Bounding H² instead of H: six Majorana fermions with seven couplings

The γᵢ are Hermitian, with γᵢγⱼ + γⱼγᵢ = 2δᵢⱼ, and act on 8 states, of both fermion parities. A string is a Hermitian product such as iγ₁γ₂, and squares to 1. Enclose the lowest eigenvalue E₀ of
  (a) H = 2γ₁γ₂γ₃γ₅ − 3γ₁γ₂γ₄γ₅ − γ₁γ₃γ₄γ₅ − 3γ₁γ₄γ₅γ₆ − 2γ₂γ₃γ₄γ₅ − 2γ₂γ₄γ₅γ₆ + 3γ₃γ₄γ₅γ₆
  (b) H = 3γ₁γ₂γ₃γ₅ + 2γ₁γ₂γ₄γ₅ + 3γ₁γ₃γ₄γ₅ − 4γ₁γ₄γ₅γ₆ + 2γ₂γ₃γ₄γ₅ + 2γ₂γ₄γ₅γ₆ + 4γ₃γ₄γ₅γ₆
  (c) H = −γ₁γ₂γ₃γ₅ + γ₁γ₂γ₄γ₅ + 2γ₁γ₃γ₄γ₅ + 2γ₁γ₄γ₅γ₆ − γ₂γ₃γ₄γ₅ + 2γ₂γ₄γ₅γ₆ + γ₃γ₄γ₅γ₆

Bounds are rounded outwards (lower ones down, upper ones up). Percentages come from the rounded numbers as printed.

(a) A sum Σ aP of mutually anticommuting strings squares to Σ a², so it is at least −√(Σ a²). Splitting the terms into such groups,
  2γ₁γ₂γ₃γ₅ − 3γ₁γ₂γ₄γ₅ − γ₁γ₃γ₄γ₅ − 2γ₂γ₃γ₄γ₅ ≥ −√(4 + 9 + 1 + 4) = −3√2
  −3γ₁γ₄γ₅γ₆ − 2γ₂γ₄γ₅γ₆ + 3γ₃γ₄γ₅γ₆ ≥ −√(9 + 4 + 9) = −√22
and E₀ ≥ −3√2 − √22 ≥ −8.9331.

In H², only commuting pairs leave cross terms:
  2(2γ₁γ₂γ₃γ₅)(−3γ₁γ₄γ₅γ₆) = −12γ₂γ₃γ₄γ₆
  2(2γ₁γ₂γ₃γ₅)(−2γ₂γ₄γ₅γ₆) = 8γ₁γ₃γ₄γ₆
  2(2γ₁γ₂γ₃γ₅)(3γ₃γ₄γ₅γ₆) = 12γ₁γ₂γ₄γ₆
  2(−3γ₁γ₂γ₄γ₅)(3γ₃γ₄γ₅γ₆) = 18γ₁γ₂γ₃γ₆
  2(−γ₁γ₃γ₄γ₅)(−2γ₂γ₄γ₅γ₆) = 4γ₁γ₂γ₃γ₆
  2(−3γ₁γ₄γ₅γ₆)(−2γ₂γ₃γ₄γ₅) = −12γ₁γ₂γ₃γ₆
So H² = 40 − 12γ₂γ₃γ₄γ₆ + 8γ₁γ₃γ₄γ₆ + 12γ₁γ₂γ₄γ₆ + 10γ₁γ₂γ₃γ₆.

Grouping again,
  10γ₁γ₂γ₃γ₆ + 12γ₁γ₂γ₄γ₆ + 8γ₁γ₃γ₄γ₆ − 12γ₂γ₃γ₄γ₆ ≤ √(100 + 144 + 64 + 144) = 2√113
Thus H² ≤ 40 + 2√113 and E₀ ≥ −7.8269.

For an upper bound, start from the uniform mixture with γ₁γ₂γ₃γ₅ = −1, γ₁γ₄γ₅γ₆ = 1. With c = cos θ and s = sin θ, U = exp(iθG/2) has U†PU = cP + i·sPG if P anticommutes with G. Apply U in turn for
  G = iγ₁γ₃, c₁ = 21/29, s₁ = −20/29
  G = iγ₃γ₄, c₂ = 4/5, s₂ = −3/5
  G = iγ₁γ₂, c₃ = 4/5, s₃ = 3/5
  G = iγ₂γ₄, c₄ = 24/25, s₄ = 7/25
Only products of the fixed strings have nonzero means in the starting state, so ⟨γ₁γ₂γ₃γ₅⟩ = −c₂c₄ = −96/125, ⟨γ₁γ₂γ₄γ₅⟩ = −s₂ = 3/5, ⟨γ₁γ₃γ₄γ₅⟩ = c₂s₄ = 28/125, ⟨γ₁γ₄γ₅γ₆⟩ = c₁c₂c₃c₄ = 8064/18125, ⟨γ₂γ₃γ₄γ₅⟩ = 0, ⟨γ₂γ₄γ₅γ₆⟩ = c₁c₂s₃ = 252/725, ⟨γ₃γ₄γ₅γ₆⟩ = s₁c₄ + c₁s₂s₃s₄ = −13323/18125. This gives ⟨H⟩ = 2·(−96/125) − 3·(3/5) − 28/125 − 3·(8064/18125) − 2·(252/725) + 3·(−13323/18125) ≤ −7.7950.

Hence −7.8269 ≤ E₀ ≤ −7.7950, a gap of 0.41% of the trial energy's depth below the spectrum's mean (at 0). Numerically (uncertified) E₀ ≈ −7.826895, so the upper bound has over 99% of the slack.

(b) Grouping the terms,
  3γ₁γ₂γ₃γ₅ + 2γ₁γ₂γ₄γ₅ + 3γ₁γ₃γ₄γ₅ + 2γ₂γ₃γ₄γ₅ ≥ −√(9 + 4 + 9 + 4) = −√26
  −4γ₁γ₄γ₅γ₆ + 2γ₂γ₄γ₅γ₆ + 4γ₃γ₄γ₅γ₆ ≥ −√(16 + 4 + 16) = −6
and E₀ ≥ −6 − √26 ≥ −11.0991.

The cross terms are
  2(3γ₁γ₂γ₃γ₅)(−4γ₁γ₄γ₅γ₆) = −24γ₂γ₃γ₄γ₆
  2(3γ₁γ₂γ₃γ₅)(2γ₂γ₄γ₅γ₆) = −12γ₁γ₃γ₄γ₆
  2(3γ₁γ₂γ₃γ₅)(4γ₃γ₄γ₅γ₆) = 24γ₁γ₂γ₄γ₆
  2(2γ₁γ₂γ₄γ₅)(4γ₃γ₄γ₅γ₆) = −16γ₁γ₂γ₃γ₆
  2(3γ₁γ₃γ₄γ₅)(2γ₂γ₄γ₅γ₆) = 12γ₁γ₂γ₃γ₆
  2(−4γ₁γ₄γ₅γ₆)(2γ₂γ₃γ₄γ₅) = 16γ₁γ₂γ₃γ₆
So H² = 62 − 24γ₂γ₃γ₄γ₆ − 12γ₁γ₃γ₄γ₆ + 24γ₁γ₂γ₄γ₆ + 12γ₁γ₂γ₃γ₆.

Grouping again,
  12γ₁γ₂γ₃γ₆ + 24γ₁γ₂γ₄γ₆ − 12γ₁γ₃γ₄γ₆ − 24γ₂γ₃γ₄γ₆ ≤ √(144 + 576 + 144 + 576) = 12√10
Thus H² ≤ 62 + 12√10 and E₀ ≥ −9.9974.

For an upper bound, start from the uniform mixture with γ₁γ₂γ₃γ₅ = γ₃γ₄γ₅γ₆ = −1. Apply U in turn for
  G = iγ₁γ₃, c₁ = 21/29, s₁ = 20/29
  G = iγ₂γ₄, c₂ = 24/25, s₂ = −7/25
  G = iγ₂γ₃, c₃ = 15/17, s₃ = −8/17
  G = iγ₁γ₄, c₄ = 24/25, s₄ = 7/25
Then ⟨γ₁γ₂γ₃γ₅⟩ = −c₂c₄ = −576/625, ⟨γ₁γ₂γ₄γ₅⟩ = −s₂s₃ = −56/425, ⟨γ₁γ₃γ₄γ₅⟩ = s₂c₃ = −21/85, ⟨γ₁γ₄γ₅γ₆⟩ = s₁c₂ = 96/145, ⟨γ₂γ₃γ₄γ₅⟩ = −c₂s₄ = −168/625, ⟨γ₂γ₄γ₅γ₆⟩ = c₁c₂s₃c₄ + s₁s₂c₃s₄ = −111468/308125, ⟨γ₃γ₄γ₅γ₆⟩ = −c₁c₂c₃c₄ + s₁s₂s₃s₄ = −6944/12325. This gives ⟨H⟩ = 3·(−576/625) + 2·(−56/425) + 3·(−21/85) − 4·(96/145) + 2·(−168/625) + 2·(−111468/308125) + 4·(−6944/12325) ≤ −9.9325.

Hence −9.9974 ≤ E₀ ≤ −9.9325, a gap of 0.65% of the trial energy's depth below the spectrum's mean (at 0). Numerically E₀ ≈ −9.99737, so the upper bound has over 99% of the slack.

(c) Grouping the terms,
  −γ₁γ₂γ₃γ₅ + γ₁γ₂γ₄γ₅ + 2γ₁γ₃γ₄γ₅ − γ₂γ₃γ₄γ₅ ≥ −√(1 + 1 + 4 + 1) = −√7
  2γ₁γ₄γ₅γ₆ + 2γ₂γ₄γ₅γ₆ + γ₃γ₄γ₅γ₆ ≥ −√(4 + 4 + 1) = −3
and E₀ ≥ −3 − √7 ≥ −5.6458.

The cross terms are
  2(−γ₁γ₂γ₃γ₅)(2γ₁γ₄γ₅γ₆) = −4γ₂γ₃γ₄γ₆
  2(−γ₁γ₂γ₃γ₅)(2γ₂γ₄γ₅γ₆) = 4γ₁γ₃γ₄γ₆
  2(−γ₁γ₂γ₃γ₅)(γ₃γ₄γ₅γ₆) = −2γ₁γ₂γ₄γ₆
  2(γ₁γ₂γ₄γ₅)(γ₃γ₄γ₅γ₆) = −2γ₁γ₂γ₃γ₆
  2(2γ₁γ₃γ₄γ₅)(2γ₂γ₄γ₅γ₆) = 8γ₁γ₂γ₃γ₆
  2(2γ₁γ₄γ₅γ₆)(−γ₂γ₃γ₄γ₅) = 4γ₁γ₂γ₃γ₆
So H² = 16 − 4γ₂γ₃γ₄γ₆ + 4γ₁γ₃γ₄γ₆ − 2γ₁γ₂γ₄γ₆ + 10γ₁γ₂γ₃γ₆.

Grouping again,
  10γ₁γ₂γ₃γ₆ − 2γ₁γ₂γ₄γ₆ + 4γ₁γ₃γ₄γ₆ − 4γ₂γ₃γ₄γ₆ ≤ √(100 + 4 + 16 + 16) = 2√34
Thus H² ≤ 16 + 2√34 and E₀ ≥ −5.2595.

For an upper bound, start from the uniform mixture with γ₁γ₃γ₄γ₅ = γ₂γ₄γ₅γ₆ = −1. Apply U in turn for
  G = iγ₃γ₆, c₁ = 4/5, s₁ = 3/5
  G = iγ₂γ₄, c₂ = 24/25, s₂ = −7/25
Then ⟨γ₁γ₂γ₃γ₅⟩ = −c₁s₂ = 28/125, ⟨γ₁γ₂γ₄γ₅⟩ = ⟨γ₃γ₄γ₅γ₆⟩ = 0, ⟨γ₁γ₃γ₄γ₅⟩ = −c₁c₂ = −96/125, ⟨γ₁γ₄γ₅γ₆⟩ = −s₁c₂ = −72/125, ⟨γ₂γ₃γ₄γ₅⟩ = s₁ = 3/5, ⟨γ₂γ₄γ₅γ₆⟩ = −c₁ = −4/5. This gives ⟨H⟩ = −28/125 + 2·(−96/125) + 2·(−72/125) − 3/5 + 2·(−4/5) = −5.112.

Hence −5.2595 ≤ E₀ ≤ −5.112, a gap of 2.9% of the trial energy's depth below the spectrum's mean (at 0). Numerically E₀ ≈ −5.25946, so the upper bound has over 99% of the slack.